How low can the lattice energy of rigid-ion CsCaF₃ be, over all crystal structures?

Ions are modelled as classical hard spheres with central point charges: Cs⁺ of radius 1.7 Å, Ca²⁺ of radius 1 Å and F⁻ of radius 1.35 Å. Two ions that don't overlap have the energy Z_i Z_j/r, with r in Å, so the unit is e²/(4πε₀ Å), about 14.4 eV. The radii only define a model, which needn't reproduce a real compound. Bound E₀, the infimum of the Ewald energy per formula unit over all periodic arrangements with the composition CsCaF₃, at any density and with any cell.

Bounds are rounded outwards (lower ones down, upper ones up), and the separate crystals' energies up. Gaps come from the printed bounds, as does the final percentage saved, which is rounded up.

Onsager spreads each charge over its ion's surface. By Newton's theorem no pair energy changes, and the total with the self-energies Z²/(2R) is a nonnegative field energy. So E₀ ≥ −(1/1.7 + 4/1 + 3/1.35)/2 ≈ −(0.5882 + 4 + 2.2222)/2 ≥ −3.406. Shells of like sign may overlap, since that only lowers their repulsion. So the cations' shells can grow by δ if the anions' shrink by δ. The best δ solves 1/(1.7 + δ)² + 4/(1 + δ)² = 3/(1.35 − δ)², and δ = 0.29 gives E₀ ≥ −(1/1.99 + 4/1.29 + 3/1.06)/2 ≈ −(0.5025 + 3.1008 + 2.8302)/2 ≥ −3.217.

The contact distances are Cs–Cs 3.4, Cs–Ca 2.7, Cs–F 3.05, Ca–Ca 2, Ca–F 2.35, F–F 2.7, and the radius ratios are 1.26 and 0.74. Each structure type (or its antitype) below has its free parameters tuned within a range and is shrunk until ions touch. Only the nearest shells are listed.
type | F around Cs | F around Ca | touching, to 0.5% | volume (Å³) | E, at most
tilted perovskite (c/a = 2.31) | 3 at 3.06, 6 at 3.25 | 6 at 2.35, 6 at 4.94 | Cs–F, Ca–F | 101 | −2.643
cubic perovskite | 12 at 3.32, 24 at 5.76 | 6 at 2.35, 24 at 5.25 | Ca–F | 104 | −2.633
ilmenite (c/a = 2.9) | 6 at 3.06–3.07, 3 at 4.16 | 6 at 2.35, 3 at 4.74 | Cs–F, Ca–F | 119 | −2.618
BaNiO₃ (c/a = 1) | 6 at 3.33, 6 at 3.96 | 6 at 2.35, 6 at 5.25 | Ca–F | 126 | −2.534
The first is R-3c (hexagonal axes) with a = 6.718 and c/a = 2.308, Cs at (0, 0, 1/4), Ca at (0, 0, 0), F at (0.455, 0, 1/4). Separate crystals, CsF (CsCl type, −0.5779) + CaF₂ (fluorite type, −2.1441), give −2.722, which is lower.
The tilted perovskite type lies 0.574 above the better smearing bound. No shells overlap in it, so all of that is field energy.

More generally, replace each pair energy by a smooth h_ij(r) that is no larger beyond contact. If the matrix of Fourier transforms ĥ_ij(k) is positive semidefinite, the sum of h over all pairs and self-pairs is a sum of squares over k, so E₀ ≥ −[h_CsCs(0) + h_CaCa(0) + 3h_FF(0)]/2. A semidefinite program takes h_ij as a Gaussian-smoothed pair energy plus a polynomial in r² times a Gaussian, and interval arithmetic verifies it. Its dual is the relaxed optimum, a set of neighbour shells (uncertified, and counted only above 0.02 neighbours) that no crystal need have. Gaps are relative to the best lattice energy found.
method | F touching Cs | F touching Ca | h_CsCs(0), h_CaCa(0), h_FF(0) | lower bound | gap | seconds (per Gaussian width)
ionic radii | – | – | 0.588, 4.000, 0.741 | −3.406 | 25% | –
shifted radii | – | – | 0.503, 3.101, 0.943 | −3.217 | 18% | –
degree 3 | 8.07 | 13.6 | 0.504, 2.893, 0.831 | −2.945 | 8.2% | 1.2
degree 7 | 4.72 | 12.3 | 0.465, 2.813, 0.829 | −2.883 | 5.9% | 2.1
degree 15 | 4.55 | 12.2 | 0.460, 2.803, 0.830 | −2.877 | 5.7% | 3.7
degree 23 | 4.54 | 12.2 | 0.460, 2.803, 0.830 | −2.877 | 5.7% | 7.5
So −2.877 ≤ E₀ ≤ −2.722.

nearest shells | relaxed optimum | tilted perovskite type
Cs around Cs | 0.072 at 6.38, 10.7 at 7.59 | 6 at 4.66, 6 at 6.46
Ca around Cs | 3.98 at 4.10, 2.31 at 5.53 | 2 at 3.88, 6 at 4.09
F around Cs | 4.54 at 3.05, 11.4 at 5.31 | 3 at 3.06, 6 at 3.25
Ca around Ca | 10.1 at 3.30, 8.12 at 4.69 | 6 at 4.66, 6 at 6.46
F around Ca | 12.2 at 2.35, 34.1 at 4.50 | 6 at 2.35, 6 at 4.94
F around F | 9.4 at 2.80, 17.1 at 4.29 | 4 at 3.25, 4 at 3.40
Without the hard cores between like charges, the gap grows by less than a hundredth of itself.

So forming CsCaF₃ from the separate crystals above can save at most 5.7% of their lattice energy.